Two-sided Dirac bounds for a muon bound to a hollow Ge nucleus

In the continuum in three dimensions (ħ = c = 1, unit mass), the radial Dirac equations are G′ + κG/r = (1 + E − V)F and F′ − κF/r = (1 − E + V)G, with V = −0.234/2.1 for r < 2.1 and −0.234/r beyond. This models a fixed nucleus with Z = 32, with rounded parameters and no other forces, and mc² is taken as 105.7 MeV. Bound the lowest level above −1 for κ = −3 (3d5/2), κ = 2 (3d3/2) and κ = −4 (4f7/2). Errors are relative to the binding energy 1 − E.

Bounds are rounded outwards (lower ones down, upper ones up). Errors come from the printed numbers; those marked "under" are worst cases, rounded up.

Eliminating F shows that Q = ∫[(G′ + κG/r)²/(1 + E − V) + (1 − E + V)G²] dr vanishes on an eigenfunction. Its denominator is positive for E > −1, as V ≤ 0. Completing the square with any guess y(r) for −F/G gives Q ≥ ∫(1 + y²)(L − E)G² dr, where L = V + (1 − y² + y′ − 2κy/r)/(1 + y²). So E ≥ inf L. Since Q falls as E rises, any G with Q < 0 at a trial energy under 1 puts a level below it (Talman's minimax). Averages are taken in G². From a simple start, and with coefficients from convex optimization, each step adds the term that does best and can be rounded and proved in interval arithmetic, with near ties going to the shorter formula. A few of the others, picked by rank, are compared with it, using unrounded and uncertified optima. The tables give L at a few radii, the lower bound's error, and the time to round and prove it. Errors are measured from the middle of a validated node count's interval.

Take κ = −3 (3d5/2). As V ≥ −0.234/r, E ≥ √(1 − (0.234/3)²) ≥ 0.9969533589 (0.000043%).
1. With y = 0.0390595, y′ + 6y/r = 0.234357/r and L ≥ 0.9969533586, tightest at r ≈ 2.1.
A node count gives 0.9969533601 < E < 0.9969533603.
step | L(10) | L(28) | L(43) | L(62) | L(90) | error | time
1 | 0.9969533589 | 0.9969533590 | 0.9969533590 | 0.9969533590 | 0.9969533590 | 0.000053% | 10 ms
G = r³ e^(−0.078r) has ⟨V⟩ ≈ −0.00608399883 and ⟨0.078²/(1.9969534 − V)⟩ ≈ 0.00303739271, whose sum is below −0.0030466, so E ≤ 0.9969534 (0.0013%). The Schrödinger equation gives about 0.99695800, rest mass included, which these bounds exclude even without the node count.

Take κ = 2 (3d3/2).
1. With y = −2.366/r + 0.037, y′ − 4y/r = 11.83/r² − 0.148/r and L ≥ 0.996861, tightest at r ≈ 39.
2. Adding r/(25 + r²) removes 98% of the error. That gain would be 96% as large with r/(2 + r). With y = −2.33/r + 0.03898 − 0.1586r/(25 + r²), y′ − 4y/r = 11.65/r² − 0.15592/r + 0.793(15 + r²)/(25 + r²)² and L ≥ 0.9969425, tightest at r ≈ 45.
3. Adding r/√(400 + r²) removes 64% of the error. That gain would be 86% as large with e^(−0.1r). With y = −2.342/r + 0.0407 − 0.15916r/(25 + r²) − 0.001578r/√(400 + r²), y′ − 4y/r = 11.71/r² − 0.1628/r + 0.7958(15 + r²)/(25 + r²)² + 0.006312(300 + r²)/(400 + r²)^(3/2) and L ≥ 0.99694347, tightest at r ≈ 45.
A node count gives 0.9969440215 < E < 0.9969440216.
step | L(10) | L(28) | L(42) | L(62) | L(90) | error | time
1 | 0.999507 | 0.996922 | 0.996863 | 0.996914 | 0.996987 | 2.7% | 80 ms
2 | 0.9970158 | 0.9969441 | 0.9969426 | 0.9969435 | 0.9969464 | 0.050% | 0.2 s
3 | 0.9969830 | 0.99694390 | 0.99694348 | 0.99694353 | 0.99694358 | 0.018% | 0.3 s
G = r³ e^(−0.079r) has ⟨V⟩ ≈ −0.0061619987 and ⟨(5/r − 0.079)²/(1.99694415 − V)⟩ ≈ 0.0031061440, whose sum is below −0.00305585, so E ≤ 0.99694415 (0.0042%). G = r^2.98 e^(−0.0781r) has ⟨V⟩ ≈ −0.006132683219 and ⟨(4.98/r − 0.0781)²/(1.99694403 − V)⟩ ≈ 0.003076708210, whose sum is below −0.00305597, so E ≤ 0.99694403 (0.00028%).

Take κ = −4 (4f7/2). As V ≥ −0.234/r, E ≥ √(1 − (0.234/4)²) ≥ 0.998287408515 (under 5×10⁻⁶%).
1. With y = 0.0292751 − 0.000000033r/(2 + r), y′ + 8y/r = 0.2342008/r − 0.000000066(9 + 4r)/(2 + r)² and L ≥ 0.998287408496, tightest at r ≈ 55.
A node count gives 0.9982874085 < E < 0.9982874086.
step | L(30) | L(51) | L(74) | L(100) | error | time
1 | 0.998287408592 | 0.998287408497 | 0.998287408506 | 0.998287408526 | under 7×10⁻⁶% | 0.1 s
G = r⁴ e^(−0.059r) has ⟨V⟩ ≈ −0.00345150000 and ⟨0.059²/(1.99828749 − V)⟩ ≈ 0.00173898870, whose sum is below −0.00171251, so E ≤ 0.99828749 (0.0048%). G = r^3.99 e^(−0.0585r) has ⟨V⟩ ≈ −0.003430827068 and ⟨(0.01/r + 0.0585)²/(1.99828741 − V)⟩ ≈ 0.001718236799, whose sum is below −0.00171259, so E ≤ 0.99828741 (0.000085%).

Without the node counts, the best bounds above put E(2) − E(−3) between −0.001050 and −0.000986 MeV, which fixes the sign of this spin–orbit splitting, and E(−4) − E(2) between 0.141995 and 0.142055 MeV.